The muonic molecule ppμ with rounded masses: a moment bootstrap for the energy, and which identities to add

Particles 1, 2 and 3 move with masses 9, 9 and 1 and charges 1, 1 and −1, and their centre of mass is at rest. The distances of 1 and 2 from 3 are a and b, and from each other u. Throughout, ∇² stands for Σ∇ᵢ²/mᵢ and ∇f·∇g for Σ∇ᵢf·∇ᵢg/mᵢ, summed over the moving particles. E is the ground-state energy. In units with ħ = 1, in which the Coulomb energy of unit charges at unit distance is 1,
  H = −∇²/2 + V, with V = −1/a − 1/b + 1/u.
A large variational calculation gives E ≈ −0.495249 (computed), and the continuum starts at −0.45. The task is to prove a lower bound without a basis set.

Use Hylleraas's coordinates s = a + b, t = a − b and u. Let p = ab, and let c = (a² + b² − u²)/(2ab) be the cosine of the angle at 3. So V = 1/u − s/p, and the configurations are |t| ≤ u ≤ s. The lowest state is unique and has no nodes, so it is a function of s, t and u that is even in t. With Δ = ∇²,
  |∇s|² = 20/9 + 2c, |∇t|² = 20/9 − 2c, |∇u|² = 2/9, ∇s·∇t = 0, ∇s·∇u = s(1 − c)/(9u), ∇t·∇u = t(1 + c)/(9u), Δs = 20s/(9p), Δt = −20t/(9p), Δu = 4/(9u).

Let ψ be the lowest state, ⟨X⟩ the mean of X with weight |ψ|², and g = ∇ ln ψ. For any function f, ⟨f(H − E)⟩ = 0, which after integrating by parts reads
  ⟨f|g|²/2 + f(V − E) − Δf/4⟩ = 0.
For any vector field Y, integrating by parts gives
  ⟨Y·g + div Y/2⟩ = 0,
where div(h∇v) = ∇h·∇v + hΔv. Here Y and ∇f must stay bounded near the charges, have no jumps, and grow at most like a power, so that no boundary term is left. The bootstrap keeps a few of these identities, forgets that they come from a wave function, and allows any probability distribution of the configuration and of g that satisfies them. The bound is the lowest energy of any allowed distribution. An identity that this distribution already satisfies can't improve it alone. One that it violates may not either, if other distributions tie with it. To prove a bound, add the identities with multipliers, so that f and Y become sums, and κ multiplies the virial theorem, ⟨|g|²/2 − V′/2⟩ = 0, where V′ is the derivative of V with respect to a dilation, which multiplies each term by its degree in length. Completing the square in g gives
  ⟨f(V − E) − κV′/2 − Δf/4 + div Y/2 − |Y|²/(2(f + κ))⟩ ≤ 0, provided that f ≥ 0 and f + κ ≥ 0.
So if the function in these brackets is nowhere negative with E₀ in place of E, then (E − E₀)⟨f⟩ ≥ 0, and E ≥ E₀. “Proved” means that this was verified rigorously for all configurations by Bernstein subdivision. Proved bounds are rounded down, and the gaps and their percentages come from the bounds and E as printed. Limits are for ε → 0⁺, and a vanishing probability can still add to a mean that is large there. The distributions are rounded, so they meet even the kept identities only to within about 3% of their terms.

Each round scans a list of 21 simple identities for single additions, taking each f with its matching Y. It also looks for groups, by adding all the identities up to some degree and, if they gain, dropping the least useful in turn. It sets aside additions that gain too little, are numerically doubtful, or would bring more than 8 new identities or 20 in all. Of the rest it keeps the one with the largest estimate of ln(old gap/new gap)/(n + 1), even if another has a better bound. Here n is the number of identities added, and the gap is to the computed E. Any other additions shown are picked afterwards, and only if their bounds are worse and don't nearly tie. The tests on the distributions also come afterwards, and play no part in the choice.

Start with (1) and (2):
  (1) f = 1: ⟨|g|²⟩/2 + ⟨1/u⟩ − ⟨s/p⟩ − E = 0.
  (2) Y = ∇s: ⟨∇s·g⟩ + 10⟨s/p⟩/9 = 0.
With f = 1 and Y = 0.9∇s, E ≥ −1.71 is proved, which leaves a gap of 1.2 to the computed E.
The allowed distribution with the lowest energy is about this one (computed), which no wave function has:
  probability 1 at s = 2/ε, t = 1/ε, u = 1/ε (both far away, in line on the same side of 3), with g = −0.9∇s
  probability 1.7ε at s = 5 + ε, t = 5, u = 5 (particle 2 at 3, in line on the same side of 3), with g = −0.9∇s

Round 1. Some of the candidate identities, tested on this distribution with E = −1.71:
  (3) The virial theorem, from ⟨[H, G]⟩ = 0 for the generator G of dilations: ⟨|g|²⟩/2 + ⟨1/u⟩/2 − ⟨s/p⟩/2 = 0.
    Here the left side is 1.71 + 0 − 1.70 ≈ 0.01.
  (4) f = u: ⟨u|g|²⟩/2 − ⟨1/u⟩/9 + 1 − ⟨su/p⟩ − E⟨u⟩ = 0.
    Here the left side tends to +∞.
  (5) Y = u∇s: ⟨u∇s·g⟩ + ⟨s(1 − c)/u⟩/18 + 10⟨su/p⟩/9 = 0.
    Here the left side tends to −∞.
  (6) Y = t∇t: ⟨t∇t·g⟩ + 10/9 − 10⟨t²/p⟩/9 − ⟨c⟩ = 0.
    Here the left side is 0 + 1.1 − 20.4 − 1.0 ≈ −20.3.
  (7) Y = ∇u: ⟨∇u·g⟩ + 2⟨1/u⟩/9 = 0.
    Here the left side is 0 + 0 ≈ 0.00.
Adding identities to those kept so far would give (computed):
  (3): no gain (meaning under about 1% of what is left to gain)
  (4), (5) and (6): E ≥ −0.58
  (7): no gain
Keep (4), (5) and (6). Leaving one of them out would give, for example (computed):
  (4) and (5) alone: no gain
  (4) and (6) alone: no gain
With f = 1 + 1.03u and Y = (0.9 + 0.5u)∇s − 0.5t∇t, E ≥ −0.58 is proved, which leaves a gap of 0.085.
The allowed distribution with the lowest energy is about this one (computed), which no wave function has:
  probability 1 at s = 3.3, t = 1.6, u = 2.3 (70° apart as seen from 3), with g = −0.608∇s + 0.237∇t
  probability 0.01ε² at s = ε + ε², t = ε, u = ε (both at 3, in line on the same side of 3), with g = −0.9∇s

Round 2. Some of the candidate identities, tested on this distribution with E = −0.58:
  (3) as above.
    Here the left side is 0.581 + 0.217 − 0.802 ≈ −0.004.
  (7) as above.
    Here the left side is −0.0389 + 0.0966 ≈ 0.0577.
  (8) Y = u∇u: ⟨u∇u·g⟩ + 1/3 = 0.
    Here the left side is −0.089 + 0.333 ≈ 0.244.
Adding identities to those kept so far would give (computed):
  (3): no gain
  (7): E ≥ −0.572
  (7) and (8): E ≥ −0.545
  (8): E ≥ −0.559
Keep (7) and (8). With f = 1 + 2.288u and Y = (1.3 + 1.09u)∇s − 0.97t∇t + (1.7u − 2.9)∇u, E ≥ −0.546 is proved, which leaves a gap of 0.051.

Round 3. Some of the candidate identities:
  (9) Y = s∇s: ⟨s∇s·g⟩ + 10/9 + 10⟨s²/p⟩/9 + ⟨c⟩ = 0.
  (10) f = u²: ⟨u²|g|²⟩/2 − 1/3 + ⟨u⟩ − ⟨su²/p⟩ − E⟨u²⟩ = 0.
  (11) Y = tu∇t: ⟨tu∇t·g⟩ + ⟨t²(1 + c)/u⟩/18 + 10⟨u⟩/9 − 10⟨t²u/p⟩/9 − ⟨uc⟩ = 0.
  (12) Y = t²∇s: ⟨t²∇s·g⟩ + 10⟨st²/p⟩/9 = 0.
  (13) f = s²: ⟨s²|g|²⟩/2 − 10/9 + ⟨s²/u⟩ − 10⟨s²/p⟩/9 − ⟨c⟩ − ⟨s³/p⟩ − E⟨s²⟩ = 0.
  (14) Y = u²∇s: ⟨u²∇s·g⟩ + ⟨s(1 − c)⟩/9 + 10⟨su²/p⟩/9 = 0.
  (15) f = t²: ⟨t²|g|²⟩/2 − 10/9 + ⟨t²/u⟩ + 10⟨t²/p⟩/9 + ⟨c⟩ − ⟨st²/p⟩ − E⟨t²⟩ = 0.
Adding identities to those kept so far would give (computed):
  (3): no gain
  (10) and (14): no gain
  (9), (10), (11), (12), (13) and (15): E ≥ −0.510
Keep (9), (10), (11), (12), (13) and (15). Leaving one of them out would give, for example (computed):
  (9), (10), (11), (12) and (13) alone: E ≥ −0.534
With f = 1 + 0.862u + 0.005s² + 0.1t² + 0.0283u² and Y = (0.901 + 0.058s + 0.366u + 0.064t²)∇s + (−0.28t − 0.056tu)∇t + (1.3u − 2.66)∇u, E ≥ −0.5099 is proved, which leaves a gap of 0.015.

Round 4. Some of the candidate identities:
  (16) Y = t²∇u: ⟨t²∇u·g⟩ + ⟨t²(3 + c)/u⟩/9 = 0.
  (17) f = su: ⟨su|g|²⟩/2 + ⟨s(c − 3)/u⟩/18 + ⟨s⟩ − 5⟨su/p⟩/9 − ⟨s²u/p⟩ − E⟨su⟩ = 0.
  (18) Y = s²∇s: ⟨s²∇s·g⟩ + 20⟨s⟩/9 + 10⟨s³/p⟩/9 + 2⟨sc⟩ = 0.
  (19) Y = su∇s: ⟨su∇s·g⟩ + ⟨s²(1 − c)/u⟩/18 + 10⟨u⟩/9 + 10⟨s²u/p⟩/9 + ⟨uc⟩ = 0.
Adding identities to those kept so far would give (computed):
  (3): E ≥ −0.5092
  (16): E ≥ −0.5089
  (18): E ≥ −0.5080
  (17) and (19): E ≥ −0.5056
Keep (17) and (19). Leaving one of them out would give, for example (computed):
  (17) alone: E ≥ −0.5082
With f = 1 + 0.891u + 0.009s² + 0.002su + 0.114t² + 0.0293u² and Y = (0.929 + 0.07s + 0.3555u + 0.009su + 0.065t²)∇s + (−0.27t − 0.065tu)∇t + (1.4u − 2.84)∇u, E ≥ −0.5061 is proved, which leaves a gap of 0.011.
One more round was tried, but did not end in a better proved bound.

With 15 identities, the gap is 0.89% of the first one, and 24% of the binding energy.